Intermediate Hamiltonians for a Coulomb potential with a Gaussian core in two dimensions

In the continuum in two dimensions, H = −½∇² + V(r) in atomic units, with V(r) = −1/r + 0.5e^(−0.25r²). Bound the lowest level E with m = 0 and with |m| = 1, by splitting off a solvable Coulomb Hamiltonian H₀ and projecting the rest on N functions. Errors, in brackets, are relative to the binding energy.

Bounds are rounded outwards (lower ones down, upper ones up), and the Sturmians' κ and Z in the safe direction. Errors come from the printed numbers.

Write H = H₀ + W with W > 0. By Cauchy–Schwarz, W ≥ Σ|i⟩(B⁻¹)ᵢⱼ⟨j| for any N functions, where Bᵢⱼ = ⟨i|1/W|j⟩. Bazley takes H₀'s lowest eigenstates, so the levels are bounded below by those of an N×N matrix, but capped at the first level of H₀ that is left out. Ritz's upper bound uses ⟨i|W|j⟩ in place of B⁻¹. Integrals and eigenvalues are enclosed in interval arithmetic, and errors are measured from the middle of a validated node count's interval. The tables give that matrix's lowest eigenvalue, the cap, and the resulting bounds.

For m = 0, −1.5420845 < E < −1.5420844, and the next level is between −0.1670 and −0.1669. The base potential −1.05/r leaves W = 0.05/r + 0.5e^(−0.25r²). H₀'s levels begin −2.205, −0.245 and −0.0882, and its first two reduced radial functions are √r e^(−21r/10) and (1 − 7r/5)√r e^(−7r/10). In the first, ⟨1/W⟩ ≈ 1.673674, whose inverse 0.597488 replaces ⟨W⟩ ≈ 0.672548. For N = 2, with normalized functions, B ≈ [[1.673674, −0.3594272], [−0.3594272, 35.34519]] and B⁻¹ ≈ [[0.598796, 0.00608919], [0.00608919, 0.0283543]].
N | matrix's lowest | cap | lower | Ritz | lower, next level
1 | −1.6075 | −0.245 | −1.608 (4.3%) | −1.5324 (0.63%) | −0.245 (47%)
2 | −1.6062 | −0.0882 | −1.607 (4.2%) | −1.5346 (0.49%) | −0.217 (30%)
3 | −1.6058 | −0.045 | −1.606 (4.1%) | −1.5350 (0.46%) | −0.213 (28%)
4 | −1.6057 | −49/1800 | −1.606 (4.1%) | −1.5351 (0.45%) | −0.211 (26%)
6 | −1.6056 | −441/33800 | −1.606 (4.1%) | −1.5352 (0.45%) | −0.210 (26%)

Bound Coulomb states are not complete, but the Sturmians Sₙ, which are √r e^(−κr) times Laguerre polynomials orthonormal in the weight 1/r, are. With a base −Z/r, they make H₀ + ½κ² diagonal, with entries κ(n + 0.5) − Z for n = 0, 1, …. Projecting W on Sₙ/r then proves E ≥ −½κ² if that diagonal plus B⁻¹ is positive, and no omitted entry is negative. Any Z ≥ 1 keeps W positive, and Z is taken about as large as the omitted entries allow. The Ritz column uses its own κ, at which −½κ² is its result. For N = 1, κ = 1.75714 and Z = 2.6 give the entries −1.72143 and 0.03571, and B⁻¹ ≈ 1.7214312 lifts the first to 1.2×10⁻⁶. For N = 2, κ = 1.756203 and Z = 4.3 give the entries −3.4218985, −1.6656955 and 0.0905075. Then B ≈ [[0.292010093102, 0.00849202521911], [0.00849202521911, 0.280326142067]], and the sum [[0.00566023982, −0.103832326], [−0.103832326, 1.90472337]] has determinant 3.9×10⁻⁸.
N | κ | Z | lower | Sturmian Ritz | time
1 | 1.75714 | 2.6 | −1.5438 (0.11%) | −1.517 (1.6%) | 0.1 s
2 | 1.756203 | 4.3 | −1.542125 (0.0026%) | −1.5407 (0.090%) | 0.3 s
From below, one Sturmian beats the best result with six bound states.

For |m| = 1, −0.14592050 < E < −0.14592049, and the next level is between −0.06259 and −0.06258. With the base −1.05/r, H₀'s levels begin −0.245, −0.0882 and −0.045, and its first two reduced radial functions are r^(3/2) e^(−7r/10) and (1 − 7r/25)r^(3/2) e^(−21r/50). In the first, ⟨1/W⟩ ≈ 25.8078, whose inverse 0.0387480 replaces ⟨W⟩ ≈ 0.155554. For N = 2, with normalized functions, B ≈ [[25.80779, −27.05622], [−27.05622, 168.3019]] and B⁻¹ ≈ [[0.0466022, 0.00749177], [0.00749177, 0.00714608]].
N | matrix's lowest | cap | lower | Ritz | lower, next level
1 | −0.2063 | −0.0882 | −0.207 (42%) | −0.089 (39%) | −0.0882 (41%)
2 | −0.1989 | −0.045 | −0.199 (36%) | −0.132 (9.5%) | −0.0806 (29%)
3 | −0.1962 | −49/1800 | −0.197 (35%) | −0.135 (7.5%) | −0.0798 (28%)
4 | −0.1950 | −441/24200 | −0.195 (34%) | −0.1365 (6.5%) | −0.0794 (27%)
6 | −0.1939 | −0.0098 | −0.194 (33%) | −0.1373 (5.9%) | −0.0791 (26%)

The deeper base −4/r, tuned for N = 6, has the levels −32/9, −1.28 and −32/49. In its lowest state, ⟨1/W⟩ ≈ 0.2248716, whose inverse 4.44698 replaces ⟨W⟩ ≈ 5.75890. For N = 2, with normalized functions, B ≈ [[0.224872, −0.0808554], [−0.0808554, 0.694555]] and B⁻¹ ≈ [[4.64125, 0.540303], [0.540303, 1.50267]].
N | matrix's lowest | cap | lower | Ritz | lower, next level
1 | 0.891 | −1.28 | −1.28 (777%) | 2.21 (1610%) | −1.28 (1950%)
2 | −0.0373 | −32/49 | −0.654 (348%) | 0.025 (117%) | −0.654 (945%)
3 | −0.14072 | −32/81 | −0.396 (171%) | −0.134 (8.2%) | −0.396 (533%)
4 | −0.146359 | −32/121 | −0.265 (82%) | −0.14541 (0.35%) | −0.265 (323%)
6 | −0.146389 | −32/225 | −0.14639 (0.32%) | −0.14546 (0.32%) | −0.1423 (127%)
The cap sets the lower bound on E at N = 1, 2, 3 and 4.

With Sturmians, the entries are κ(n + 1.5) − Z. For N = 1, κ = 0.5439 and Z = 1.35 give the entries −0.53415 and 0.00975, and B⁻¹ ≈ 0.534273 lifts the first to 0.00012. For N = 2, κ = 0.5413 and Z = 1.89 give the entries −1.07805, −0.53675 and 0.00455. Then B ≈ [[0.9120326, −0.1151966], [−0.1151966, 1.007278]], and the sum [[0.0344725, 0.127233], [0.127233, 0.470575]] has determinant 0.000034.
N | κ | Z | lower | Sturmian Ritz | time
1 | 0.5439 | 1.35 | −0.1480 (1.4%) | −0.135 (7.5%) | 0.1 s
2 | 0.5413 | 1.89 | −0.14651 (0.40%) | −0.14531 (0.42%) | 0.3 s
3 | 0.54061 | 2.4 | −0.14613 (0.14%) | −0.14531 (0.42%) | 0.6 s
4 | 0.54035 | 2.9 | −0.145990 (0.048%) | −0.14555 (0.25%) | 0.9 s
6 | 0.5402327 | 4 | −0.1459257 (0.0036%) | −0.145886 (0.024%) | 1.4 s
From below, three Sturmians beat the best result with six bound states.